Is there a gap in a chain of 4 species with biased exchange?

Each site of an infinite chain has the states |0⟩, |1⟩, |2⟩, |3⟩, and H = Σhᵢ, where hᵢ acts on 2 consecutive sites as 3P₁ + P₂ + P₃ + P₄ + P₅ + 2P₆ + P₇, with orthogonal projectors on
P₁: |01⟩ − 3|10⟩
P₂: |02⟩ − 2|20⟩
P₃: |03⟩ − 2|30⟩
P₄: |12⟩ − 2|21⟩
P₅: |13⟩ − 2|31⟩
P₆: |23⟩ − 2|32⟩
P₇: the span of |11⟩, |33⟩
Bound Δ, the infimum of the positive spectrum over all finite defects and domain walls between zero-energy states.

All bounds are rounded outwards (lower ones down, upper ones up). The percentage after “at least” comes from the printed bounds, and is rounded down.

The moves conserve the counts N(1), N(2) and N(3). Up to period 3, the repeating patterns on which no term acts are 0 and 2.

Upper bounds. H maps a finite defect in such patterns only to other shapes and positions of it, and any positive level among these is at least Δ (z is the Bloch phase per step, tried at ±1). A search of hundreds of defects for low levels gave these examples:
- …000 1 000… only hops, in steps of 1. On it 10H = 30 − 9z − 9z⁻¹. At z = 1 this is 6/5.
- …222 3 222… only hops, in steps of 1. On it 5H = 10 − 4z − 4z⁻¹. At z = 1 this is 2/5.
- …000 2 000… only hops, in steps of 1. On it 5H = 5 − 2z − 2z⁻¹. At z = 1 this is 1/5.

On 3 sites, h₁+h₂ splits the strings on which it acts into connected classes. Those with the lowest nonzero levels are:
002 020 200 (and 3 more with this spectrum): [[1,−2,0], [−2,5,−2], [0,−2,4]]/5, eigenvalues 0, 3/5, 7/5
011 101 110: [[13,−9,0], [−9,30,−9], [0,−9,37]]/10, characteristic polynomial 100x³ − 800x² + 1819x − 1038, eigenvalues 0.863, 2.73, 4.41
012 021 102 120 201 210 (and 1 more with this spectrum): [[5,−4,−9,0,0,0], [−4,10,0,0,−4,0], [−9,0,29,−4,0,0], [0,0,−4,10,0,−4], [0,−4,0,0,11,−9], [0,0,0,−4,−9,35]]/10, characteristic polynomial x(5x − 3)(5x − 7)(25x³ − 200x² + 471x − 276), eigenvalues 0, 3/5, 0.876, 7/5, 3.26, …
023 032 203 230 302 320 (and 1 more with this spectrum): [[3,−4,−2,0,0,0], [−4,9,0,0,−2,0], [−2,0,5,−2,0,0], [0,0,−2,6,0,−4], [0,−2,0,0,5,−2], [0,0,0,−4,−2,12]]/5, characteristic polynomial x(5x − 3)(5x − 7)(25x³ − 150x² + 271x − 134), eigenvalues 0, 3/5, 0.805, 7/5, 2.30, …
033 303 330 (and 3 more with this spectrum): [[6,−2,0], [−2,5,−2], [0,−2,9]]/5, eigenvalues 3/5, 7/5, 2
233 323 332: [[7,−4,0], [−4,10,−4], [0,−4,13]]/5, characteristic polynomial (x − 2)(25x² − 100x + 59), eigenvalues (10 − √41)/5, 2, (10 + √41)/5

Lower bounds. Let εₘ be the least nonzero level of m consecutive terms with open ends. Terms more than 1 apart commute, so their products are ≥ 0, and ‖h‖ ≤ 3. Squaring the block and adding its translates, as Knabe did, then gives Δ ≥ (mεₘ − 3)/(m − 1), which no length below makes positive. A semidefinite program also finds a γ for which H² − γH splits into positive m-term pieces and positive distant products, so Δ ≥ γ.
m | largest matrix | εₘ ≥ | in the class of | unknowns in the program | γ | seconds
2 | 6 | 3/5 | 002 | 8 | 0.199999 | 0.04
3 | 24 | 0.4343 | 0002 | – | not run | 0.01
4 | 60 | 0.3527 | 00002 | – | not run | 0.04
5 | 180 | 0.3071 | 000002 | – | not run | 0.2

A short certificate, checked exactly, is M = {h₁,h₂} + ΣᵢΣ_P aᵢ(P) g(P) Pᵢ ≥ 0, where h = Σg(P) P:
projector | g | a₁, a₂ | g − Σa
P₁ | 3 | 3/2, 13/10 | 1/5
P₂, P₃, P₄, P₅, P₇ | 1 | 2/5, 2/5 | 1/5
P₆ | 2 | 1, 4/5 | 1/5
The anticommutators have total weight 1 at distance 1, as in H², and farther terms commute and have products ≥ 0. So the translates of M add up to at most H² − (1/5)H, and Δ ≥ 1/5. On the tightest classes of connected states on which a term acts, M is
002 020 200 (and 3 more with this spectrum): [[2,−6,4], [−6,18,−12], [4,−12,8]]/25, eigenvalues 0 (×2), 28/25
011 101 110: [[145,−252,81], [−252,606,−450], [81,−450,931]]/100, eigenvalues 0.158, 3.79, 12.9
012 021 102 120 201 210 (and 1 more with this spectrum): [[65,−36,−171,36,16,0], [−36,72,36,0,−60,36], [−171,36,521,−132,0,16], [36,0,−132,72,36,−156], [16,−60,0,36,119,−261], [0,36,16,−156,−261,815]]/100, characteristic polynomial x²(25x − 28)(500x³ − 7760x² + 28935x − 1638), eigenvalues 0 (×2), 0.0575, 28/25, 6.06, 9.40
023 032 203 230 302 320 (and 1 more with this spectrum): [[14,−24,−10,4,8,0], [−24,50,8,0,−22,4], [−10,8,18,−16,0,8], [4,0,−16,34,8,−52], [8,−22,0,8,18,−28], [0,4,8,−52,−28,112]]/25, characteristic polynomial x²(25x − 28)(625x³ − 5450x² + 10440x − 144), eigenvalues 0 (×2), 0.0139, 28/25, 2.81, 5.89
033 303 330 (and 3 more with this spectrum): [[22,−16,4], [−16,18,−22], [4,−22,58]]/25, eigenvalues 0, 28/25, 14/5
223 232 322: [[8,−24,16], [−24,74,−52], [16,−52,40]]/25, characteristic polynomial x(625x² − 3050x + 336), eigenvalues 0, (61 − √3385)/25, (61 + √3385)/25
233 323 332: [[40,−48,16], [−48,80,−68], [16,−68,122]]/25, characteristic polynomial 3125x³ − 30250x² + 53280x − 1664, eigenvalues 0.0318, 2.27, 7.38

The certificate meets the last defect's level, so Δ = 1/5 exactly. The level ε₅ exceeds Δ by at least 53%.